10 repelling beads joined by 9 springs into a tree

Classical beads a to j move in three dimensions. Each of the springs ab, bc, cd, de, di, dj, ef, eg, eh has the energy r²/2, and each of the 45 pairs of beads adds 1/r, r being their distance. Springs can cross. Enclose the lowest energy E₀.

Bounds are rounded outwards (lower ones down, upper ones up), the best c down, and energies in other dimensions up. Unless stated otherwise, gaps come from the printed bounds, and shares of the gap are rounded so that they add up.

For any w > 0, 1/r ≥ m(w) − wr²/2 with m = (3/2)w^(1/3), and equality at w = 1/r³. Giving each pair a weight w leaves Σ m(w) plus a quadratic form in the positions, with the matrix Ω = L − L(w), where L is the springs' graph Laplacian and L(w) that of the weights. So Ω ⪰ 0 proves E₀ ≥ Σ m(w).

Equal weights. The degrees are 1, 2, 2, 4, 4, 1, 1, 1, 1, 1, and det(λ − L) = λ(λ − 1)³(λ⁶ − 15λ⁵ + 82λ⁴ − 200λ³ + 213λ² − 85λ + 10). Its lowest nonzero root, 0.2022, must cover the eigenvalue 10w of L(w), so w = 0.02022 and E₀ ≥ 18.38.

Paths. There are 9, 14, 13, 6, 3 pairs at graph distances D = 1, 2, 3, 4, 5. Try w = c/D³. By Cauchy–Schwarz a pair's r² is at most D times the sum of r² along a shortest path, so it loads each spring there by c/D², shared equally among such paths. The loads, divided by c, are
de: 1 + 6/4 + 10/9 + 4/16 + 3/25 = 3.9811
cd: 1 + 4/4 + 7/9 + 6/16 + 3/25 = 3.2728
bc: 1 + 2/4 + 4/9 + 6/16 + 3/25 = 2.4394
di dj: 1 + 3/4 + 4/9 + 1/16 = 2.2569
ef eg eh: 1 + 3/4 + 3/9 + 1/16 + 1/25 = 2.1858
ab: 1 + 1/4 + 1/9 + 3/16 + 3/25 = 1.6686
Loads up to 1 keep Ω ⪰ 0, so c ≈ 0.2512. The unrounded c gives m ≈ 0.9464, 0.4732, 0.3155, 0.2366, 0.1893 and E₀ ≥ 21.23. Testing Ω directly allows c = 0.3708, for 24.17.

Free weights. E is convex in the Gram matrix of the beads, so its minimum in 9 dimensions is easy to find, and its unrounded distances give the best w, here rounded down.
pairs | D | r | w | m | r in 3D
ab | 1 | 1.157 | 0.645 | 1.2960 | 1.16
bc | 1 | 1.365 | 0.393 | 1.0987 | 1.37
cd | 1 | 1.627 | 0.232 | 0.9217 | 1.63
de | 1 | 1.859 | 0.155 | 0.8058 | 1.87
di dj | 1 | 1.281 | 0.475 | 1.1704 | 1.28
ef eg eh | 1 | 1.305 | 0.449 | 1.1486 | 1.30–1.31
ac | 2 | 2.522 | 0.0623 | 0.5946 | 2.52
bd | 2 | 2.991 | 0.0373 | 0.5012 | 2.99
ce | 2 | 3.246 | 0.0292 | 0.4619 | 3.27
ci cj | 2 | 2.210 | 0.0926 | 0.6786 | 2.19
df dg dh | 2 | 2.781 | 0.0464 | 0.5390 | 2.79–2.81
ei ej | 2 | 2.571 | 0.0588 | 0.5833 | 2.58
fg fh gh | 2 | 1.916 | 0.142 | 0.7826 | 1.90–1.91
ij | 2 | 1.977 | 0.129 | 0.7579 | 1.97
ad | 3 | 4.148 | 0.014 | 0.3615 | 4.15
be | 3 | 4.551 | 0.0106 | 0.3295 | 4.57
bi bj | 3 | 3.402 | 0.0254 | 0.4409 | 3.38
cf cg ch | 3 | 4.060 | 0.0149 | 0.3691 | 3.93–4.38
fi fj gi gj hi hj | 3 | 3.383 | 0.0258 | 0.4432 | 3.18–3.77
ae | 4 | 5.683 | 0.00544 | 0.2638 | 5.71
ai aj | 4 | 4.487 | 0.011 | 0.3336 | 4.47
bf bg bh | 4 | 5.304 | 0.0067 | 0.2828 | 5.13–5.73
af ag ah | 5 | 6.400 | 0.00381 | 0.2343 | 6.20–6.88
Ω has the diagonal 0.24, 0.843, 1.054, 2.473, 2.335, 0.144, 0.144, 0.144, 0.131, 0.131, and exact elimination finds only the positive pivots 0.240, 0.318, 0.203, 0.203, 0.202, 0.001, 0.001, 0.0006, 0.0009. So E₀ ≥ 26.534. Weights of 14 digits (<0.01 s) give 26.547, and with the best of 150 descents in 3D,
26.547 ≤ E₀ ≤ 26.572.

Relative to the upper bound, the gap is 31% with equal weights, 20% with paths, 9.0% with the best c and 0.094% with free weights. The relaxed optimum spans 5 dimensions (numerically), with Σx² = 45.5, 5.26, 1.95, 1.84, 1.84 along its principal axes. The trial has Σx² = 46.3, 6.67, 3.76. Of the gap, from unrounded values, 0.4% is the quadratic form Ω, and the tangents lose 99.6%, led by the rows of fi (67.6%), cf (12.3%) and bf (10.2%). The best energies found in 1D (33.439) and in 2D (26.889) obey the same bound.